# Decoupling the two spins with squares of Cholesky vectors: one N–N π bond and one lone pair of the singlet [N]N with the three bonds at N2 each 16° out of plane

The singlet H₂N₂ (SMILES [N]N, with its heavy atoms numbered from the left), with the three bonds at N2 each 16° out of plane. Bond lengths in Å: N1–N2 1.19. We keep 4 electrons in 3 localized RHF/cc-pVDZ orbitals, and freeze the other 12. Filled in the mean field: 1 = sp(N1), 2 = π(N1–N2). Empty: 3 = π*(N1–N2). The exchange integrals (pq|pq) listed below are rounded up, to keep the repulsion positive.

H = Σ h_pq E_pq + ½ Σ (pq|rs) (E_pq E_rs − δ_qr E_ps), where E_pq = a†_p↑ a_q↑ + a†_p↓ a_q↓. It is defined by these rounded integrals, in millihartree, with h_pq = h_qp and (pq|rs) = (qp|rs) = (rs|pq). Any others are zero.
h11 = −2162, h22 = −1916, h33 = −1731, h12 = −51, h13 = −1, h23 = −135
(11|11) = 753, (11|22) = 371, (11|33) = 601, (22|22) = 604, (22|33) = 495, (33|33) = 637
(12|12) = 17, (13|13) = 94, (23|23) = 123
(11|12) = 2, (11|13) = −10, (11|23) = 129, (22|12) = 5, (22|13) = 9, (22|23) = −88, (33|12) = 8, (33|13) = 7, (33|23) = 74
(12|13) = 37, (12|23) = 7, (13|23) = 7

Proved bounds are rounded outwards, and the gaps between them come from the printed numbers. Means, estimates and other approximate numbers below are rounded one at a time, so a list of them can miss its exact total in the last digit, and one that shows as zero may just be small. The bounds and gains that are used to compare choices come from unrounded coefficients, so a proof with rounded ones can differ from them. Choices that are combined are tuned again together, so their gains do not simply add.

The aim is to bound the lowest energy E of 4 electrons from below. Every level has a state with two electrons of each spin. One spin then has 3 states, against 9 for both together. So the plan is to pay for the repulsion between opposite spins with squares, and to solve what is left for each spin exactly.

## A trial state

H is small enough to diagonalize numerically, so we use the ground state and its energy to choose a short trial state, allowing up to seven configurations and 26 determinants in all. For an upper bound, mix these configurations, where |2↑↓⟩ means a†_1↑ a†_1↓ a†_2↑ a†_3↓ acting on the vacuum, and so on:
φ1 = |220⟩
φ2 = |202⟩
φ3 = |022⟩
φ4 = |2↑↓⟩ − |2↓↑⟩
The determinant |220⟩ has the energy −2·2162 − 2·1916 + 753 + 604 + 4·371 − 2·17 = −5349. By the Slater–Condon rules, the lower triangle of ⟨φi|H + 5349|φj⟩ is
φ1: 0
φ2: 123, 1169
φ3: 94, 17, 1030
φ4: −4, 320, −74, 1164
Take ψ = 50 φ1 − 5 φ2 − 4 φ3 + φ4. Then ⟨ψ|H + 5349|ψ⟩ = −54559 and ⟨ψ|ψ⟩ = 2543, so E ≤ −5349 − 54559/2543 ≤ −5370.4.

## The repulsion between the spins

For one spin, let δn1 be the occupation of orbital 1 less its value in φ1, let T12 = a†_1 a_2 + a†_2 a_1, and so on, and let X_pq be δn_p for p = q and T_pq for p < q. Then
H = −2099 + H↑ + H↓ + C, with C = Σ (pq|rs) X_pq↑ X_rs↓.
Here H↑ has all the terms that act only on up electrons, along with the mean field of the down electrons in φ1, and likewise H↓. Eliminate δn3, since the δn add up to zero, and factorize C by Cholesky's method, each time taking the largest remaining diagonal element among the T that excite φ1. With the vectors rounded, and their weights lowered to keep the rest positive,
C = 122 L1↑ L1↓ + 92 L2↑ L2↓ + C′
L1 = T23 + 0.45 δn1 − 1.32 δn2 + 0.06 T12 + 0.06 T13
L2 = T13 − 0.22 δn1 + 0.12 δn2 + 0.39 T12
Exact elimination shows that the matrix of C′ is positive too, so C′ is a sum of more such terms.

## The plain squares

The square (L↑ + L↓)² shows that L↑ L↓ ≥ −½ L↑² − ½ L↓². Using this for every term cancels the repulsion within each spin too, and leaves each spin the one-electron operator
F = −1733.5 − 346 δn1 − 338 δn2 + 34 δn3 − 44 T12 − 5 T13 − 64.5 T23
Its lowest eigenvalue, rounded down and checked in exact arithmetic, gives Onsager's bound, E ≥ −2099 − 2·1744.4 = −5587.8, which is about 217.4 below the upper bound. In φ1, each T_ia from a filled to an empty orbital has ⟨T_ia²⟩ = 1, so these squares have the mean Σ (ia|ia) = 94 + 123 = 217.

## Squares that nearly vanish

Let A be the anti-Hermitian partner of L, with a†_i a_a − a†_a a_i in place of each such T_ia, and no other terms. Then L + A annihilates φ1. For any w > 0 and any y,
w |L↑ + y A↑ + L↓/4w|² = ½ L↑ L↓ + w |L↑ + y A↑|² + L↓²/16w,
where |B|² = B†B, and the same square with the spins exchanged pays for the other half. The plain square has w = ¼ and y = 0. With y near 1, a larger w lowers φ1 less, but lowers the state that L excites more. Suppose that L has the weight K, and that the state excited by its first T lies Δ above φ1 in F. If nothing else mattered, the best values would be w = √(Δ² + K²)/4K and y = Δ/√(Δ² + K²), and would raise the bound by K + Δ − √(Δ² + K²).

That estimate takes each vector alone, and ignores all other states and terms. The last column is what each really adds to those above it, with every w and y tuned (computed, not proved).

| vector | K | Δ | estimated w | estimated gain | computed gain |
| --- | --- | --- | --- | --- | --- |
| L1 | 122 | 372 | 0.8 | 102.5 | 120.3 |
| L2 | 92 | 380 | 1.1 | 81.0 | 64.7 |

Treat L1 and L2, and keep the plain squares for the rest. Each spin is then left with the matrix F − Σ K (w |L + y A|² + L²/16w − ½ L²). Rounding can spoil the best w and y, so for a proof we tune them three times, with different safety margins, and keep the best rounded set.
Tuning gives (w, y) = (0.49, 1.16) for L1 and (w, y) = (0.86, 0.84) for L2. With one spin's occupations written in a row, the diagonal elements of its matrix are then about
110: −1652, 101: −1627, 011: −1594
Its lowest eigenvector has a weight of about 1.00 on the mean field, and its lowest eigenvalue is at least −1652.5. So E ≥ −2099 − 2·1652.5 = −5404.

The lower bound is at most 33.6 below the upper bound. Evaluating each nonnegative part in ψ shows where that slack lies.

| part | slack |
| --- | --- |
| the squares for L1 | 20.2 |
| the squares for L2 | 6.6 |
| the plain squares for the rest of C | 4.9 |
| each spin's matrix, above its lowest eigenvalue | 1.8 |
| rounding of the total and of the rows above | 0.1 |

## Recentring

Each spin can now move away from the mean field without paying for the repulsion between the two spins' displacements. To make it pay, measure each X from a new centre x. Then
C = Σ (pq|rs) [(X↑ − x)_pq (X↓ − x)_rs + x_pq (X↑ + X↓ − x)_rs].
Treat the first term as before, with the same A, and give each spin its own linear term and half of the constant. The best centres are the means of the X in the lowest state, or mixture of states, that results.

In the present eigenvector, the largest means are about 0.09 for T13 and 0.08 for T23. A numerical search leads to the centres −0.02 for δn1, −0.03 for δn2, 0.05 for δn3, 0.06 for T12, −0.02 for T13 and 0.03 for T23.
Tuning gives (w, y) = (0.6, 0.96) for L1 and (w, y) = (0.79, 0.94) for L2. With one spin's occupations written in a row, the diagonal elements of its matrix are then about
110: −1647, 101: −1618, 011: −1604
Its lowest eigenvector has a weight of about 1.00 on the mean field, and its lowest eigenvalue is at least −1647.4. So E ≥ −2099 − 2·1647.4 = −5393.8.

The lower bound is at most 23.4 below the upper bound. Evaluating each nonnegative part in ψ shows where that slack lies.

| part | slack |
| --- | --- |
| the squares for L1 | 12.6 |
| the squares for L2 | 4.5 |
| the plain squares for the rest of C | 5.0 |
| each spin's matrix, above its lowest eigenvalue | 1.2 |
| rounding of the total and of the rows above | 0.1 |

## Result

So −5393.8 ≤ E ≤ −5370.4 is proved for this Hamiltonian. The window is 23.4 millihartree wide, against the 21.4 by which the upper bound lies below the mean-field determinant. Diagonalizing in floating point gives E ≈ −5370.6, which isn't part of the proof.

# The same method for one C–C π bond and one C–H σ bond of acrylic acid with its C1–H7 bond stretched to 1.55 Å

Acrylic acid (C₃H₄O₂, SMILES C=CC(=O)O, with its heavy atoms numbered from the left), with its C1–H7 bond stretched from 1.08 to 1.55 Å. Bond lengths in Å: C1–C2 1.33. We keep 4 electrons in 4 localized RHF/6-31G orbitals, and freeze the other 34. Filled in the mean field: 1 = σ(C1–H7), 2 = π(C1–C2). Empty: 3 = π*(C1–C2), 4 = σ*(C1–H7). The exchange integrals (pq|pq) listed below are rounded up, to keep the repulsion positive.

H = Σ h_pq E_pq + ½ Σ (pq|rs) (E_pq E_rs − δ_qr E_ps), where E_pq = a†_p↑ a_q↑ + a†_p↓ a_q↓. It is defined by these rounded integrals, in units of 5 millihartree, with h_pq = h_qp and (pq|rs) = (qp|rs) = (rs|pq). Any others are zero.
h11 = −343, h22 = −300, h33 = −254, h44 = −256, h14 = −33, h23 = −29
(11|11) = 111, (11|22) = 64, (11|33) = 73, (11|44) = 109, (22|22) = 88, (22|33) = 91, (22|44) = 65, (33|33) = 101, (33|44) = 74, (44|44) = 115
(12|12) = 3, (13|13) = 5, (14|14) = 33, (23|23) = 28, (24|24) = 2, (34|34) = 4
(11|14) = 2, (11|23) = 18, (22|14) = 16, (22|23) = −4, (33|14) = 21, (33|23) = 3, (44|14) = −2, (44|23) = 18
(12|13) = 3, (12|24) = 2, (12|34) = 3, (13|24) = 2, (13|34) = 3, (14|23) = 8, (24|34) = 2

The aim is to bound the lowest energy E of 4 electrons from below. Every level has a state with two electrons of each spin. One spin then has 6 states, against 36 for both together.

## A trial state

H is small enough to diagonalize numerically, so we use the ground state and its energy to choose a short trial state, allowing up to seven configurations and 26 determinants in all. For an upper bound, mix these configurations, where |2200⟩ means a†_1↑ a†_1↓ a†_2↑ a†_2↓ acting on the vacuum, and so on:
φ1 = |2200⟩
φ2 = |0202⟩
φ3 = |2020⟩
φ4 = |↑↓↑↓⟩ − |↑↓↓↑⟩ − |↓↑↑↓⟩ + |↓↑↓↑⟩
φ5 = |0022⟩
φ6 = |0220⟩
The determinant |2200⟩ has the energy −2·343 − 2·300 + 111 + 88 + 4·64 − 2·3 = −837. By the Slater–Condon rules, the lower triangle of ⟨φi|H + 837|φj⟩ is
φ1: 0
φ2: 33, 184
φ3: 28, 0, 137
φ4: −20, −4, −4, 532
φ5: 0, 28, 33, −20, 321
φ6: 5, 4, 3, 8, 2, 226
Take ψ = 100 φ1 − 17 φ2 − 19 φ3 + 3 φ4 + 4 φ5 − 2 φ6. Then ⟨ψ|H + 837|ψ⟩ = −127207 and ⟨ψ|ψ⟩ = 10706, so E ≤ −837 − 127207/10706 ≤ −848.88.

## The repulsion between the spins

For one spin, let δn1 be the occupation of orbital 1 less its value in φ1, let T12 = a†_1 a_2 + a†_2 a_1, and so on, and let X_pq be δn_p for p = q and T_pq for p < q. Then
H = −327 + H↑ + H↓ + C, with C = Σ (pq|rs) X_pq↑ X_rs↓.
Eliminate δn4, since the δn add up to zero, and factorize C by Cholesky's method, each time taking the largest remaining diagonal element among the T that excite φ1. With the vectors rounded, and their weights lowered to keep the rest positive,
C = 32.8 L1↑ L1↓ + 25.8 L2↑ L2↓ + 4.9 L3↑ L3↓ + 1.2 L4↑ L4↓ + C′
L1 = T14 + 0.12 δn1 + 0.55 δn2 + 0.7 δn3 + 0.24 T23
L2 = T23 − 0.04 δn1 − 1.01 δn2 − 0.79 δn3
L3 = T13 + 0.6 T12 + 0.4 T24 + 0.6 T34
L4 = T24 + 0.68 T12 + 0.03 T13 + 0.68 T34
Exact elimination shows that the matrix of C′ is positive too, so C′ is a sum of more such terms.

## The plain squares

The square (L↑ + L↓)² shows that L↑ L↓ ≥ −½ L↑² − ½ L↓². Using this for every term cancels the repulsion within each spin too, and leaves each spin the one-electron operator
F = −289 − 69 δn1 − 56.5 δn2 + 5 δn3 + 15 δn4 + 0.5 T14 − 3 T23
Its lowest eigenvalue, rounded down and checked in exact arithmetic, gives Onsager's bound, E ≥ −327 − 2·289.15 = −905.3, which is about 56.42 below the upper bound. In φ1, each T_ia from a filled to an empty orbital has ⟨T_ia²⟩ = 1, so these squares have the mean Σ (ia|ia) = 5 + 33 + 28 + 2 = 68.

## Squares that nearly vanish

The last column is what each really adds to those above it, with every w and y tuned (computed, not proved).

| vector | K | Δ | estimated w | estimated gain | computed gain |
| --- | --- | --- | --- | --- | --- |
| L1 | 32.8 | 84 | 0.7 | 26.62 | 26.59 |
| L2 | 25.8 | 61.5 | 0.6 | 20.61 | 18.27 |
| L3 | 4.9 | 74 | 3.8 | 4.74 | 4.37 |
| L4 | 1.2 | 71.5 | 14.9 | 1.19 | 1.12 |

Treat L1, L2, L3 and L4, and keep the plain squares for the rest.
Tuning gives (w, y) = (0.6, 0.83) for L1, (w, y) = (0.48, 0.89) for L2, (w, y) = (0.95, 1.08) for L3 and (w, y) = (1.42, 1.07) for L4. With one spin's occupations written in a row, the diagonal elements of its matrix are then about
1100: −263.5, 1010: −256.0, 0110: −238.9, 1001: −232.9, 0101: −250.8, 0011: −262.0
Its lowest eigenvector has a weight of about 0.91 on the mean field, and its lowest eigenvalue is at least −263.98. So E ≥ −327 − 2·263.98 = −854.96.

The lower bound is at most 6.08 below the upper bound.

| part | slack |
| --- | --- |
| the squares for L1 | 0.84 |
| the squares for L2 | 0.82 |
| the squares for L3 | 0.77 |
| the squares for L4 | 0.27 |
| the plain squares for the rest of C | 1.37 |
| each spin's matrix, above its lowest eigenvalue | 2.00 |
| rounding of the total and of the rows above | 0.01 |

## Recentring

Each spin can now move away from the mean field without paying for the repulsion between the two spins' displacements. To make it pay, measure each X from a new centre x.

In the present eigenvector, the largest means are about −0.09 for δn2, 0.09 for δn3 and 0.27 for T23. A numerical search leads to the centres −0.04 for δn1, −0.06 for δn2, 0.06 for δn3, 0.04 for δn4, −0.01 for T14 and 0.01 for T23.
Tuning gives (w, y) = (0.6, 0.82) for L1, (w, y) = (0.53, 0.89) for L2, (w, y) = (0.92, 1.14) for L3 and (w, y) = (0.68, 0.95) for L4. With one spin's occupations written in a row, the diagonal elements of its matrix are then about
1100: −263.5, 1010: −258.6, 0110: −239.7, 1001: −226.9, 0101: −248.2, 0011: −260.5
Its lowest eigenvector has a weight of about 0.99 on the mean field, and its lowest eigenvalue is at least −263.51. So E ≥ −327 − 2·263.51 = −854.02.

The lower bound is at most 5.14 below the upper bound.

| part | slack |
| --- | --- |
| the squares for L1 | 0.93 |
| the squares for L2 | 0.57 |
| the squares for L3 | 0.91 |
| the squares for L4 | 0.28 |
| the plain squares for the rest of C | 1.35 |
| each spin's matrix, above its lowest eigenvalue | 1.09 |
| rounding of the total and of the rows above | 0.01 |

## Result

So −854.02 ≤ E ≤ −848.88 is proved for this Hamiltonian. The window is 5.14 wide (about 26 millihartree), against the 11.88 by which the upper bound lies below the mean-field determinant. Diagonalizing in floating point gives E ≈ −849.00, which isn't part of the proof.

# The same method for 4 electrons in 5 orbitals of the singlet F[C][Na]

The singlet CFNa (SMILES F[C][Na]). Bond lengths in Å: C–Na 2.38. We keep 4 electrons in 5 localized RHF/def2-SVP orbitals, and freeze the other 22. Filled in the mean field: 1 = σ(C–Na), 2 = sp(C). Empty: 3 = sp(Na), 4 = σ*(C–Na), 5 = p(C). The exchange integrals (pq|pq) listed below are rounded up, to keep the repulsion positive.

H = Σ h_pq E_pq + ½ Σ (pq|rs) (E_pq E_rs − δ_qr E_ps), where E_pq = a†_p↑ a_q↑ + a†_p↓ a_q↓. It is defined by these rounded integrals, in units of 5 millihartree, with h_pq = h_qp and (pq|rs) = (qp|rs) = (rs|pq). Any others are zero.
h11 = −351, h22 = −359, h33 = −111, h44 = −186, h55 = −335, h12 = −41, h13 = 13, h14 = −66, h23 = −33, h24 = 4, h34 = 2
(11|11) = 111, (11|22) = 81, (11|33) = 34, (11|44) = 63, (11|55) = 97, (22|22) = 125, (22|33) = 30, (22|44) = 53, (22|55) = 105, (33|33) = 44, (33|44) = 33, (33|55) = 31, (44|44) = 48, (44|55) = 58, (55|55) = 121
(12|12) = 5, (13|13) = 2, (14|14) = 15, (15|15) = 11, (23|23) = 4, (24|24) = 3, (25|25) = 15, (34|34) = 2, (35|35) = 1, (45|45) = 3
(11|12) = 6, (11|13) = −6, (11|14) = 26, (11|23) = 9, (11|24) = 2, (11|34) = 3, (22|12) = 5, (22|13) = −3, (22|14) = 21, (22|23) = 16, (22|24) = −6, (22|34) = 4, (33|13) = 2, (33|14) = −1, (33|23) = −1, (33|24) = 2, (33|34) = −4, (44|12) = 2, (44|13) = −2, (44|14) = 8, (44|23) = 3, (44|24) = 2, (44|34) = 1, (55|12) = 7, (55|13) = −5, (55|14) = 26, (55|23) = 13, (55|24) = −2, (55|34) = 4
(12|14) = 3, (12|23) = 1, (12|24) = 2, (12|34) = 1, (13|14) = −1, (13|23) = −1, (13|34) = −1, (14|23) = 4, (14|34) = 1, (15|25) = 8, (15|45) = 4, (23|24) = −1, (23|34) = 1, (25|35) = 2, (25|45) = 2

The aim is to bound the lowest energy E of 4 electrons from below. Every level has a state with two electrons of each spin. One spin then has 10 states, against 100 for both together.

## A trial state

H is small enough to diagonalize numerically, so we use the ground state and its energy to choose a short trial state, allowing up to seven configurations and 26 determinants in all. For an upper bound, mix these configurations, where |↑↓020⟩ means a†_1↑ a†_2↓ a†_4↑ a†_4↓ acting on the vacuum, and so on:
φ1 = |22000⟩
φ2 = |20002⟩
φ3 = |02020⟩
φ4 = |02002⟩
φ5 = |↑↑↓↓0⟩ − 2|↑↓↑↓0⟩ + |↑↓↓↑0⟩ + |↓↑↑↓0⟩ − 2|↓↑↓↑0⟩ + |↓↓↑↑0⟩
φ6 = |↑↓020⟩ − |↓↑020⟩
φ7 = |02↑↓0⟩ − |02↓↑0⟩
The determinant |22000⟩ has the energy −2·351 − 2·359 + 111 + 125 + 4·81 − 2·5 = −870. By the Slater–Condon rules, the lower triangle of ⟨φi|H + 870|φj⟩ is
φ1: 0
φ2: 15, 96
φ3: 15, 0, 159
φ4: 11, 5, 3, 118
φ5: 24, 0, 18, 0, 1980
φ6: 0, 0, −64, 0, −66, 272
φ7: −2, 0, 24, 0, 198, 4, 348
Take ψ = 100 φ1 − 14 φ2 − 10 φ3 − 8 φ4 − φ5 − 3 φ6 + 2 φ7. Then ⟨ψ|H + 870|ψ⟩ = −51188 and ⟨ψ|ψ⟩ = 10398, so E ≤ −870 − 51188/10398 ≤ −874.92.

## The repulsion between the spins

For one spin, let δn1 be the occupation of orbital 1 less its value in φ1, let T12 = a†_1 a_2 + a†_2 a_1, and so on, and let X_pq be δn_p for p = q and T_pq for p < q. Then
H = −398 + H↑ + H↓ + C, with C = Σ (pq|rs) X_pq↑ X_rs↓.
Eliminate δn5, since the δn add up to zero, and factorize C by Cholesky's method, each time taking the largest remaining diagonal element among the T that excite φ1. With the vectors rounded, and their weights lowered to keep the rest positive,
C = 14.9 L1↑ L1↓ + 14.9 L2↑ L2↓ + 6.7 L3↑ L3↓ + 2.9 L4↑ L4↓ + 2.5 L5↑ L5↓ + 1.7 L6↑ L6↓ + C′
L1 = T14 − 0.33 δn2 − 1.8 δn3 − 1.2 δn4 + 0.2 T12 − 0.07 T13 + 0.27 T23 + 0.07 T34
L2 = T25 + 0.53 T15 + 0.13 T35 + 0.13 T45
L3 = T15 + 0.02 T25 − 0.15 T35 + 0.44 T45
L4 = T24 + 1.33 δn1 − 1.33 δn2 + 1.33 δn3 + 1.33 δn4 + 0.67 T12 − 0.33 T23
L5 = T23 − 1.05 δn1 + 1.18 δn2 − 2.11 δn3 − 1.5 δn4 + 0.32 T12 − 0.28 T13 − 0.01 T14 − 0.02 T24 + 0.28 T34
L6 = T13 − δn1 + 1.43 δn2 + 2.11 δn3 + 0.4 δn4 + 0.25 T12 + 0.02 T14 − 0.01 T23 − 0.01 T24 − 0.42 T34
Exact elimination shows that the matrix of C′ is positive too, so C′ is a sum of more such terms.

## The plain squares

The square (L↑ + L↓)² shows that L↑ L↓ ≥ −½ L↑² − ½ L↓². Using this for every term cancels the repulsion within each spin too, and leaves each spin the one-electron operator
F = −261 − 39 δn1 − 23 δn2 − 9.5 δn3 + 10.5 δn4 − 6.5 δn5 − 28 T12 − 4 T13 + 8.5 T14 + 8.5 T23 − 5 T24 + 18.5 T34
Its lowest eigenvalue, rounded down and checked in exact arithmetic, gives Onsager's bound, E ≥ −398 − 2·286.23 = −970.46, which is about 95.54 below the upper bound. In φ1, each T_ia from a filled to an empty orbital has ⟨T_ia²⟩ = 1, so these squares have the mean Σ (ia|ia) = 2 + 15 + 11 + 4 + 3 + 15 = 50.

## Squares that nearly vanish

The last column is what each really adds to those above it, with every w and y tuned (computed, not proved).

| vector | K | Δ | estimated w | estimated gain | computed gain |
| --- | --- | --- | --- | --- | --- |
| L1 | 14.9 | 49.5 | 0.9 | 12.71 | 3.56 |
| L2 | 14.9 | 16.5 | 0.4 | 9.17 | 12.87 |
| L3 | 6.7 | 32.5 | 1.2 | 6.02 | 2.07 |
| L4 | 2.9 | 33.5 | 2.9 | 2.77 | 0.56 |
| L5 | 2.5 | 13.5 | 1.4 | 2.27 | 0.14 |
| L6 | 1.7 | 29.5 | 4.3 | 1.65 | 0.62 |

Treat L1 and L2, and keep the plain squares for the rest.
Tuning gives (w, y) = (0.27, 0.68) for L1 and (w, y) = (0.69, 0.92) for L2. With one spin's occupations written in a row, the lowest diagonal elements of its matrix are then about
11000: −249.4, 10100: −242.9, 01100: −225.6, 10010: −225.9, 10001: −272.8, 01001: −237.3, 00101: −256.4, 00011: −243.2
Its lowest eigenvector has a weight of about 0.13 on the mean field, and its lowest eigenvalue is at least −278.02. So E ≥ −398 − 2·278.02 = −954.04.

The lower bound is at most 79.12 below the upper bound.

| part | slack |
| --- | --- |
| the squares for L1 | 5.81 |
| the squares for L2 | 0.52 |
| the plain squares for the rest of C | 15.98 |
| each spin's matrix, above its lowest eigenvalue | 56.81 |

## Recentring

Each spin can now move away from the mean field without paying for the repulsion between the two spins' displacements. To make it pay, measure each X from a new centre x.

In the present eigenvector, the largest means are about 0.59 for δn3, 0.82 for T12 and −0.81 for T34. With every vector treated, and the centres tuned to suit, going back to the plain square would lose about 1.49 for L3, 1.04 for L4, 0.54 for L5 and 0.79 for L6 (computed, not proved). So treat the same vectors as before. For that choice, a numerical search leads to the centres −0.19 for δn1, −0.28 for δn2, 0.08 for δn3, 0.07 for δn4, 0.32 for δn5, 0.45 for T12, 0.15 for T13, −0.06 for T14, −0.19 for T23, 0.15 for T24 and −0.14 for T34.
Tuning gives (w, y) = (0.37, 0.96) for L1 and (w, y) = (0.45, 0.83) for L2. With one spin's occupations written in a row, the lowest diagonal elements of its matrix are then about
11000: −255.1, 10100: −215.5, 01100: −215.1, 10010: −208.2, 01010: −219.6, 10001: −243.8, 01001: −234.8, 00011: −211.0
Its lowest eigenvector has a weight of about 0.04 on the mean field, and its lowest eigenvalue is at least −255.55. So E ≥ −398 − 2·255.55 = −909.1.

The lower bound is at most 34.18 below the upper bound.

| part | slack |
| --- | --- |
| the squares for L1 | 4.17 |
| the squares for L2 | 2.02 |
| the plain squares for the rest of C | 26.12 |
| each spin's matrix, above its lowest eigenvalue | 1.87 |

## Result

So −909.10 ≤ E ≤ −874.92 is proved for this Hamiltonian. The window is 34.18 wide (about 171 millihartree), against the 4.92 by which the upper bound lies below the mean-field determinant. Diagonalizing in floating point gives E ≈ −876.66, which isn't part of the proof.